Josephson array with an opposing second harmonic on the Kekulé honeycomb lattice: moment bootstrap

On the infinite Kekulé honeycomb lattice (disjoint hexagons, joined by link bonds), each site has a phase θ and an integer charge n = −i∂/∂θ. A site has 2 hexagon bonds and 1 link bond. With θ_ij = θ_i − θ_j,
H = ½ Σ n_i² − (3/2) Σ_hexagon cos θ_ij + ¾ Σ_hexagon cos 2θ_ij − (3/8) Σ_link cos θ_ij + (3/16) Σ_link cos 2θ_ij.
Bound the ground-state energy per site, e.

Bounds and proved ranges are rounded outwards (lower ends down, upper ends up). Gaps come from the rounded bounds.

A first lower bound is an uncertainty relation. Let C + iS = (3/2) Σ_hexagon exp i(θ − θ_j) + (3/8) exp i(θ − θ_link) around a site, so that C² + S² ≤ 729/64. For A = n − i(1/3)S, A†A ≥ 0 reads n² ≥ (1/3)C − (1/9)S². Bounding each cos 2θ_ij by ±1, a site's energy is at least ½n² − ½C − 27/32 ≥ (1/18)C² − (1/3)C − 189/128, so e ≥ −253/128.

Trial states give the upper bounds −0.662 from a mean-field product with |⟨exp iθ⟩| = 0.79; −0.686 from a product of clusters of 4 sites.

The bootstrap works with the moments of a large periodic lattice's ground state, which stays a ground state when averaged over the space group, complex conjugation, the global phase and (θ, n) → (−θ, −n). Let 1 be a neighbour of site 0 across a hexagon bond and 2 be a neighbour across a link bond, with a prime for another such neighbour, and average over the choices. Products are Weyl-ordered. Then
e = ½⟨n²⟩ − (3/2)⟨cos(θ₀ − θ₁)⟩ − (3/16)⟨cos(θ₀ − θ₂)⟩ + ¾⟨cos(2θ₀ − 2θ₁)⟩ + (3/32)⟨cos(2θ₀ − 2θ₂)⟩.
Minimizing this under constraints that the ground state obeys gives a lower bound. For any operators O, the matrix ⟨O†O′⟩ is positive (positivity), and ⟨[H, O]⟩ = 0 (stationarity). As no O can lower the energy, the matrix G(O, O′) = ½⟨O†[H, O′] + O′†[H, O]⟩ is positive too (stability). For example,
⟨[H, n₀ exp i(θ₀ − θ₁)]⟩ = −3/4 + ¾⟨cos(θ₀ − θ₁)⟩ − ¾⟨cos(θ₁ − θ₁′)⟩ − (3/16)⟨cos(θ₁ − θ₂)⟩ − ⟨n₀n₁ cos(θ₀ − θ₁)⟩ + ⟨n₀² cos(θ₀ − θ₁)⟩ + ¾⟨cos(2θ₀ − 2θ₁)⟩ − ¾⟨cos(3θ₀ − 3θ₁)⟩ + ¾⟨cos(θ₀ + θ₁ − 2θ₁′)⟩ + (3/16)⟨cos(θ₀ + θ₁ − 2θ₂)⟩ + ¾⟨cos(2θ₀ − θ₁ − θ₁′)⟩ + (3/16)⟨cos(2θ₀ − θ₁ − θ₂)⟩ − ¾⟨cos(3θ₀ − θ₁ − 2θ₁′)⟩ − (3/16)⟨cos(3θ₀ − θ₁ − 2θ₂)⟩ = 0
⟨[H, n₀ exp i(θ₀ − θ₂)]⟩ = −3/16 + (3/16)⟨cos(θ₀ − θ₂)⟩ − (3/2)⟨cos(θ₁ − θ₂)⟩ − ⟨n₀n₂ cos(θ₀ − θ₂)⟩ + ⟨n₀² cos(θ₀ − θ₂)⟩ + (3/16)⟨cos(2θ₀ − 2θ₂)⟩ − (3/16)⟨cos(3θ₀ − 3θ₂)⟩ + (3/2)⟨cos(θ₀ − 2θ₁ + θ₂)⟩ + (3/2)⟨cos(2θ₀ − θ₁ − θ₂)⟩ − (3/2)⟨cos(3θ₀ − 2θ₁ − θ₂)⟩ = 0
G(n, n) = (3/2)⟨cos(θ₀ − θ₁)⟩ + (3/16)⟨cos(θ₀ − θ₂)⟩ − 3⟨cos(2θ₀ − 2θ₁)⟩ − (3/8)⟨cos(2θ₀ − 2θ₂)⟩
G(exp(iθ), exp(iθ)) = 1/2
G(n exp(iθ), n exp(iθ)) = 1/8 + (3/2)⟨n²⟩ + (3/2)⟨cos(θ₀ − θ₁)⟩ + (3/16)⟨cos(θ₀ − θ₂)⟩ − 3⟨cos(2θ₀ − 2θ₁)⟩ − (3/8)⟨cos(2θ₀ − 2θ₂)⟩
G(exp(iθ), n exp(iθ)) = 1/4 + ⟨n²⟩

The first rung is positivity for the operators 1, n₀, and n_j and exp ±iθ_0j for the 3 neighbours j of site 0. Later rungs add stationarity and stability, which grow with the moments in use, and these groups of operators (not counting any that the first rung has):
phases (38 operators): exp iθ, exp 2iθ within three steps
far (51 operators): n and exp iθ_ij on bonds with an end within two steps
two-step (18 operators): exp iθ_ik for two-step paths ijk that contain site 0
doubles (24 operators): exp 2iθ_ij on bonds at site 0, and exp ±i(θ_ji + θ_jk) for paths ijk that contain site 0
kicks (20 operators): exp iθ_i times 1, n_i, n_j or exp iθ_ij on the same bonds
currents (12 operators): n_i exp ±iθ_ij there
Each dual certificate is checked in interval arithmetic. Its residual is controlled by a priori bounds from ⟨n²⟩ ≤ 5.1, which holds because e is at most the energy of n = 0.

Each row keeps the earlier constraints. Where there was a choice, the first column shows the gap that each candidate would leave, and the best was taken. Gaps to −0.686 are relative to the best trial state's gain over the state n = 0, which is 0.686.
gap if added | added | moments | largest matrix | e ≥ | gap | seconds (other candidates excluded)
– | first rung | 13 | 11 | −1.216 | 77% | 0.02
phases 77%, far 76%, two-step 75%, doubles 16%, kicks 16%, currents 19%, stationarity 77%, stability 77% | kicks | 40 | 20 | −0.795 | 16% | 0.03
phases 13%, far 14%, two-step 15%, doubles 16%, currents 16%, stationarity 15%, stability 16% | phases | 106 | 35 | −0.778 | 13% | 0.07
far 13%, two-step 13%, doubles 13%, currents 13%, stationarity 13%, stability 13% | stationarity | 106 | 35 | −0.773 | 13% | 0.07
far 13%, two-step 13%, doubles 13%, currents 13%, stability 13% | far | 187 | 62 | −0.773 | 13% | 0.2
two-step 12%, doubles 12%, currents 13%, stability 13% | doubles | 355 | 86 | −0.767 | 12% | 0.3
two-step 11%, currents 9.8%, stability 10% | currents | 394 | 98 | −0.753 | 9.8% | 0.3
two-step 9.5%, stability 7.7% | stability | 1138 | 98 | −0.739 | 7.7% | 2
– | two-step | 1339 | 116 | −0.738 | 7.6% | 5
The last rung has 118 stationarity equations. Its gap is 12% without doubles, 10% without currents, 9.5% without stability, 8.7% without far, 7.9% without stationarity, 7.7% without two-step and still 7.6% without phases or without kicks.

Some optimal moments of the first and last rungs follow. They are uncertified, and quantities at an optimum use their unrounded values. Extremizing a moment on the last rung, with the energy held below the best trial state's, proves a range for it. A dash marks a first-rung moment that isn't in e, or a range that wasn't calculated.
moment | first rung | last rung | proved range
⟨n²⟩ | 0.08 | 0.45 | 0.36 to 0.63
⟨cos(θ₀ − θ₁)⟩ | 0.43 | 0.63 | 0.54 to 0.67
⟨cos(θ₀ − θ₂)⟩ | 0.41 | 0.56 | 0.13 to 0.68
⟨n₀n₁⟩ | – | −0.146 | –
⟨cos(2θ₀ − 2θ₁)⟩ | −0.627 | 0.112 | –
At the last optimum, G(exp(iθ), n exp(iθ))² ≤ G(exp(iθ), exp(iθ)) G(n exp(iθ), n exp(iθ)) reads 0.704² ≤ 0.500 × 1.50. In all, −0.738 ≤ e ≤ −0.686. Fitted to the last rung's moments, the operator A ≈ n₀ − 0.67i Σ_hexagon sin θ_0j − 0.34i Σ_link sin θ_0j + 0.32i Σ_hexagon sin 2θ_0j + 0.12i Σ_link sin 2θ_0j has ⟨A†A⟩ = 0.014 before rounding, against 0.45 for its first term alone, so its square is a nearly tight constraint.

With kicks, phases, stationarity, far and doubles added, at other Josephson couplings:
factor | e ≥ | trial state's e | ⟨n²⟩
1/4 | −0.103 | −0.051 | 0.03 to 0.36
1/2 | −0.306 | −0.236 | 0.15 to 0.53
2 | −1.76 | −1.65 | 0.39 to 1.03
4 | −3.85 | −3.66 | 0.48 to 1.73